Weighted Anderson clusters for a spin-½ Heisenberg strip with four sites, one triangle and one pendant spin per cell

Each cell n ∈ ℤ has spins aₙ, bₙ, cₙ and dₙ of length ½ (ħ = 1), and

H = Σₙ [0.25 (aₙ·bₙ + aₙ·cₙ) + aₙ·aₙ₊₁ + bₙ·cₙ + cₙ·dₙ].

Bound the ground-state energy per cell, e, by sharing each coupling among its copies in a finite cluster, equally and then optimally.

Gaps come from the printed, rounded bounds.

If the translates of K add up to H, then e is at least K's lowest level. All bounds are verified and rounded outwards. On the consecutive sites a₁, b₁, c₁, d₁, a₂ (written a₁…a₂), equal shares give

K = (1/4) (a₁·b₁ + a₁·c₁) + a₁·a₂ + b₁·c₁ + c₁·d₁.

The sectors of K begin at −1.755 for total spin ½ (5 multiplets), −0.735 for 3/2 (4) and 0.875 for 5/2 (1). So e ≥ −1.755.

On a₁…a₃, equal shares give

K = (1/8) (a₁·b₁ + a₂·b₂ + a₁·c₁ + a₂·c₂) + (1/2) (a₁·a₂ + a₂·a₃ + b₁·c₁ + b₂·c₂ + c₁·d₁ + c₂·d₂).

The sectors of K begin at −1.529 for total spin ½ (42 multiplets), −1.500 for 3/2 (48), −0.786 for 5/2 (27), 0.001 for 7/2 (8) and 0.875 for 9/2 (1). So e ≥ −1.529.

The lowest multiplet has ⟨a₁·b₁⟩ = −0.40 and ⟨a₂·b₂⟩ = −0.06; ⟨a₁·c₁⟩ = 0.16 and ⟨a₂·c₂⟩ = 0.01; ⟨a₁·a₂⟩ = −0.46 and ⟨a₂·a₃⟩ = −0.53; ⟨b₁·c₁⟩ = −0.42 and ⟨b₂·c₂⟩ = −0.49; ⟨c₁·d₁⟩ = −0.57 and ⟨c₂·d₂⟩ = −0.51. To first order, moving part of a positive coupling to a copy with a higher mean raises the level, though the joint optimum need not follow this for every copy. Optimizing and rounding gives

K = 0.25 a₂·b₂ + 0.25 a₂·c₂ + 0.5 a₁·a₂ + 0.5 a₂·a₃ + 0.25 b₁·c₁ + 0.75 b₂·c₂ + 0.25 c₁·d₁ + 0.75 c₂·d₂.

The sectors of K begin at −1.515 for total spin ½, −1.515 for 3/2, −1.140 for 5/2, −0.364 for 7/2 and 0.875 for 9/2. So e ≥ −1.515. This cluster's −1.514 in the table below uses the shares before rounding.

Matrix-product states of bond dimension χ give e ≤ −1.276 (χ = 2), −1.445 (χ = 4), −1.455 (χ = 8) and −1.456 (χ = 16 to 48). For 13 of the 30 clusters tried, picked by their results, the table has the lower bound with equal shares, that level's total spin, and the bound with optimized shares. A gap is the distance to −1.456 as a fraction of |e| ≈ 1.456.

cluster | spins | states | equal shares | total spin | gap | optimized | gap | time
a₁…a₂ | 5 | 32 | −1.755 | ½ | 21% | −1.755 | 21% | 0.02 s
d₁…a₃ | 6 | 64 | −1.755 | degenerate | 21% | −1.755 | 21% | 0.02 s
a₁…c₂ | 7 | 128 | −1.936 | ½ | 33% | −1.754 | 20% | 0.06 s
a₁…d₂ | 8 | 256 | −1.754 | 0 | 20% | −1.754 | 20% | 0.02 s
a₁…a₃ | 9 | 512 | −1.529 | ½ | 5.0% | −1.514 | 4.0% | 0.1 s
b₁…b₃ | 9 | 512 | −1.758 | degenerate | 21% | −1.755 | 21% | 0.1 s
c₁…c₃ | 9 | 512 | −2.002 | ½ | 38% | −1.754 | 20% | 0.1 s
d₁…d₃ | 9 | 512 | −1.754 | ½ | 20% | −1.754 | 20% | 0.03 s
d₁…a₄ | 10 | 1024 | −1.529 | degenerate | 5.0% | −1.514 | 4.0% | 0.2 s
d₁…b₄ | 11 | 2048 | −1.549 | ½ | 6.4% | −1.514 | 4.0% | 0.3 s
a₁…d₃ | 12 | 4096 | −1.528 | 0 | 4.9% | −1.514 | 4.0% | 0.8 s
a₁…a₄ | 13 | 8192 | −1.545 | ½ | 6.1% | −1.508 | 3.6% | 1 s
d₁…a₅ | 14 | 16384 | −1.545 | degenerate | 6.1% | −1.508 | 3.6% | 4 s

So −1.508 ≤ e ≤ −1.456. The lower bound comes from the row a₁…a₄, whose shares are listed below. Optimized, a₁…a₃ already beats the −1.528 of twelve spins with equal shares. The cluster b₁…b₃, which cuts a₁·b₁, a₁·c₁, a₁·a₂ on the left and a₃·c₃, a₃·a₄, b₃·c₃ on the right, leaves an optimized gap of 0.299, which is 5.2 times the 0.058 of a₁…a₃, which cuts a₀·a₁ on the left and a₃·b₃, a₃·c₃, a₃·a₄ on the right. On a₁…a₃ optimizing gains 0.015. With the rest kept equal, reweighting aₙ·bₙ and aₙ·cₙ alone recovers 99% of the unrounded gain; aₙ·aₙ₊₁, bₙ·cₙ and cₙ·dₙ alone, 12% (separate gains need not add up).

On a₁…a₄, the rounded shares below, listed from left to right, prove e ≥ −1.508. At the optimum, some state of the lowest level gives all copies of a term one mean. The means are uncertified.

term | copies' means at equal shares | new shares | common mean at the optimum | trial state
aₙ·bₙ | −0.07, −0.07, −0.04 | 0.04, 0.1, 0.11 | −0.081 | −0.125
aₙ·cₙ | 0.01, 0.01, −0.001 | 0.04, 0.1, 0.11 | 0.017 | 0.038
aₙ·aₙ₊₁ | −0.67, −0.25, −0.68 | 0.26, 0.5, 0.24 | −0.494 | −0.437
bₙ·cₙ | −0.48, −0.49, −0.49 | 0.15, 0.38, 0.47 | −0.482 | −0.474
cₙ·dₙ | −0.51, −0.51, −0.51 | 0.15, 0.38, 0.47 | −0.515 | −0.523

Periodic rings have the uncertified energies per cell −1.2946 for 3 cells (above [−1.508, −1.456]) and −1.5058 for 4 (inside).

With coupling J on aₙ·aₙ₊₁, bₙ·cₙ and cₙ·dₙ, the cluster a₁…a₃ has these rounded best shares. The upper bounds use χ ≤ 16.

J | equal-share bound | shares of aₙ·bₙ | aₙ·cₙ | aₙ·aₙ₊₁ | bₙ·cₙ | cₙ·dₙ | e ≥ | e ≤
0.25 | −0.437 | 0.06, 0.19 | 0.12, 0.13 | 0.14, 0.11 | 0.12, 0.13 | 0.16, 0.09 | −0.425 | −0.412
0.5 | −0.788 | 0.04, 0.21 | 0.06, 0.19 | 0.26, 0.24 | 0.14, 0.36 | 0.14, 0.36 | −0.774 | −0.743
1.5 | −2.277 | 0, 0.25 | 0, 0.25 | 0.75, 0.75 | 0.25, 1.25 | 0.25, 1.25 | −2.262 | −2.174
2 | −3.026 | 0, 0.25 | 0, 0.25 | 1, 1 | 0.5, 1.5 | 0.5, 1.5 | −3.011 | −2.894